The fourth gap of the optical superlattice 1.5 cos 2x + 3 cos 4x + 3 cos 6x − 2.5 cos 8x

An atom on the infinite line has H = −d²/dx² + V with V = 1.5 cos 2x + 3 cos 4x + 3 cos 6x − 2.5 cos 8x, of period π, in recoil units. Bound the gap between bands 4 and 5.

Bounds are rounded outwards (lower ones down, upper ones up). Percentages, and bounds on the gap for this V, come from the printed numbers.

V is even, so by Floquet theory gap n lies between the levels aₙ and bₙ that grow out of cos nx and sin nx. Here they are a₄ and b₄, of period π. Subdividing the period proves V ≥ v = −6.02, against −10 from the amplitudes alone.

a₄ is the third level among 1, cos 2x, cos 4x, …, where
V × 1 = 1.5 cos 2x + 3 cos 4x + 3 cos 6x − 2.5 cos 8x
V cos 2x = 0.75 + 1.5 cos 2x + 2.25 cos 4x + 0.25 cos 6x + 1.5 cos 8x − 1.25 cos 10x
V cos 4x = 1.5 + 2.25 cos 2x − 1.25 cos 4x + 0.75 cos 6x + 1.5 cos 8x + 1.5 cos 10x − 1.25 cos 12x
V cos 6x = 1.5 + 0.25 cos 2x + 0.75 cos 4x + 0.75 cos 8x + 1.5 cos 10x + 1.5 cos 12x − 1.25 cos 14x
Twice the mean of f(H − E)g, for f and g up to cos 6x, is the matrix

  [−2E, 1.5, 3, 3]
  [1.5, 5.5 − E, 2.25, 0.25]
  [3, 2.25, 14.75 − E, 0.75]
  [3, 0.25, 0.75, 36 − E]

At E = 15.56 its pivots in Gaussian elimination (exact in sign) are −31.1, −9.99, 0.0533 and −3.36. As three are negative, min–max gives a₄ < 15.56. On the omitted waves H − E ≥ q² + v − E, where q ≥ 8 is the wave number. So the Schur complement is at least the matrix minus Σ uuᵀ/(q² + v − E), with u each wave's column of couplings. For the lower bound take E = 15.47:

omitted | u | denominator
cos 8x | (−2.5, 1.5, 1.5, 0.75) | 64 − 6.02 − 15.47 = 42.51
cos 10x | (0, −1.25, 1.5, 1.5) | 100 − 6.02 − 15.47 = 78.51
cos 12x | (0, 0, −1.25, 1.5) | 144 − 6.02 − 15.47 = 122.51
cos 14x | (0, 0, 0, −1.25) | 196 − 6.02 − 15.47 = 174.51

The entries that change are
(1, 1): −30.94 − 6.25/42.51 ≈ −31.087024
(1, 2): 1.5 + 3.75/42.51 ≈ 1.588215
(1, 3): 3 + 3.75/42.51 ≈ 3.088215
(1, 4): 3 + 1.875/42.51 ≈ 3.044107
(2, 2): −9.97 − 2.25/42.51 − 1.5625/78.51 ≈ −10.042831
(2, 3): 2.25 − 2.25/42.51 + 1.875/78.51 ≈ 2.220954
(2, 4): 0.25 − 1.125/42.51 + 1.875/78.51 ≈ 0.247418
(3, 3): −0.72 − 2.25/42.51 − 2.25/78.51 − 1.5625/122.51 ≈ −0.814342
(3, 4): 0.75 − 1.125/42.51 − 2.25/78.51 + 1.875/122.51 ≈ 0.710182
(4, 4): 20.53 − 0.5625/42.51 − 2.25/78.51 − 2.25/122.51 − 1.5625/174.51 ≈ 20.460790

The pivots become −31.1, −9.96, 0.0605 and 0.439. As only two are negative, a₄ ≥ 15.47.

b₄ is the second level among sin 2x, sin 4x, sin 6x, …, where
V sin 2x = −1.5 sin 2x − 0.75 sin 4x + 2.75 sin 6x + 1.5 sin 8x − 1.25 sin 10x
V sin 4x = −0.75 sin 2x + 1.25 sin 4x + 0.75 sin 6x + 1.5 sin 8x + 1.5 sin 10x − 1.25 sin 12x
V sin 6x = 2.75 sin 2x + 0.75 sin 4x + 0.75 sin 8x + 1.5 sin 10x + 1.5 sin 12x − 1.25 sin 14x
V sin 8x = 1.5 sin 2x + 1.5 sin 4x + 0.75 sin 6x + 0.75 sin 10x + 1.5 sin 12x + 1.5 sin 14x − 1.25 sin 16x
Up to sin 8x the matrix is

  [2.5 − E, −0.75, 2.75, 1.5]
  [−0.75, 17.25 − E, 0.75, 1.5]
  [2.75, 0.75, 36 − E, 0.75]
  [1.5, 1.5, 0.75, 64 − E]

At E = 17.23 its pivots are −14.7, 0.0582, 12.9 and −2.89. As two are negative, b₄ < 17.23. For the lower bound take E = 17.18:

omitted | u | denominator
sin 10x | (−1.25, 1.5, 1.5, 0.75) | 100 − 6.02 − 17.18 = 76.8
sin 12x | (0, −1.25, 1.5, 1.5) | 144 − 6.02 − 17.18 = 120.8
sin 14x | (0, 0, −1.25, 1.5) | 196 − 6.02 − 17.18 = 172.8
sin 16x | (0, 0, 0, −1.25) | 256 − 6.02 − 17.18 = 232.8

The entries that change are
(1, 1): −14.68 − 1.5625/76.8 ≈ −14.70035
(1, 2): −0.75 + 1.875/76.8 ≈ −0.72559
(1, 3): 2.75 + 1.875/76.8 ≈ 2.77441
(1, 4): 1.5 + 0.9375/76.8 ≈ 1.51221
(2, 2): 0.07 − 2.25/76.8 − 1.5625/120.8 ≈ 0.02777
(2, 3): 0.75 − 2.25/76.8 + 1.875/120.8 ≈ 0.73622
(2, 4): 1.5 − 1.125/76.8 + 1.875/120.8 ≈ 1.50087
(3, 3): 18.82 − 2.25/76.8 − 2.25/120.8 − 1.5625/172.8 ≈ 18.76304
(3, 4): 0.75 − 1.125/76.8 − 2.25/120.8 + 1.875/172.8 ≈ 0.72758
(4, 4): 46.82 − 0.5625/76.8 − 2.25/120.8 − 2.25/172.8 − 1.5625/232.8 ≈ 46.77432

The pivots become −14.7, 0.0636, 13.6 and 3.61. As only one is negative, b₄ ≥ 17.18.

So 1.62 ≤ b₄ − a₄ ≤ 1.76. With other numbers of waves in each sector:

waves | a₄ | b₄ | uncertainty/gap | time
3 | [15.44, 15.61] | [17.177, 17.269] | 15% | 2 ms
4 | [15.471, 15.552] | [17.183, 17.228] | 7.4% | 2 ms
5 | [15.477, 15.506] | [17.185, 17.201] | 2.6% | 3 ms
6 | [15.478, 15.493] | [17.185982, 17.185996] | 0.88% | 3 ms
7 | [15.4788065, 15.4788158] | [17.1859828, 17.1859913] | 0.0010% | 2 ms
8 | [15.4788065, 15.4788156] | [17.1859829, 17.1859885] | 0.00086% | 4 ms

The gap therefore lies in [1.7071673, 1.7071820]. Against b₄ ≈ 17.18598, the upper bound from four waves, 17.22762, is 0.04164 too high and the lower one, 17.18344, is 0.00254 too low. Using the smallest denominator throughout would leave it 0.01101 too low. Aronszajn's projection of V − v on the same waves leaves it 0.00210 too low.

Perturbatively, a₄ − b₄ is about twice the amplitude for scattering from wave number −4 to 4. Keeping only forward steps:
−4 → −2 → 0 → 2 → 4: 0.75×0.75×0.75×0.75/(12×16×12) ≈ 0.000137
−4 → −2 → 0 → 4: 0.75×0.75×1.5/(12×16) ≈ 0.00439
−4 → −2 → 2 → 4: 0.75×1.5×0.75/(12×12) ≈ 0.00586
−4 → −2 → 4: 0.75×1.5/12 ≈ 0.0938
−4 → 0 → 2 → 4: 1.5×0.75×0.75/(16×12) ≈ 0.00439
−4 → 0 → 4: 1.5×1.5/16 ≈ 0.141
−4 → 2 → 4: 1.5×0.75/12 ≈ 0.0938
−4 → 4: −1.25
Twice their sum is about −1.81, which is 1.06 times the true value.

Changing one amplitude:

amplitude of cos 8x | a₄ − b₄
2.5 | [3.02, 3.03]
0 | [0.648, 0.649]
−1.25 | [−0.532, −0.531]
−2.5 | [−1.71, −1.70]
−5 | [−4.05, −4.04]
−7.5 | [−6.36, −6.35]

The change of sign proves that gap 4 closes for some amplitude between −1.25 and 0.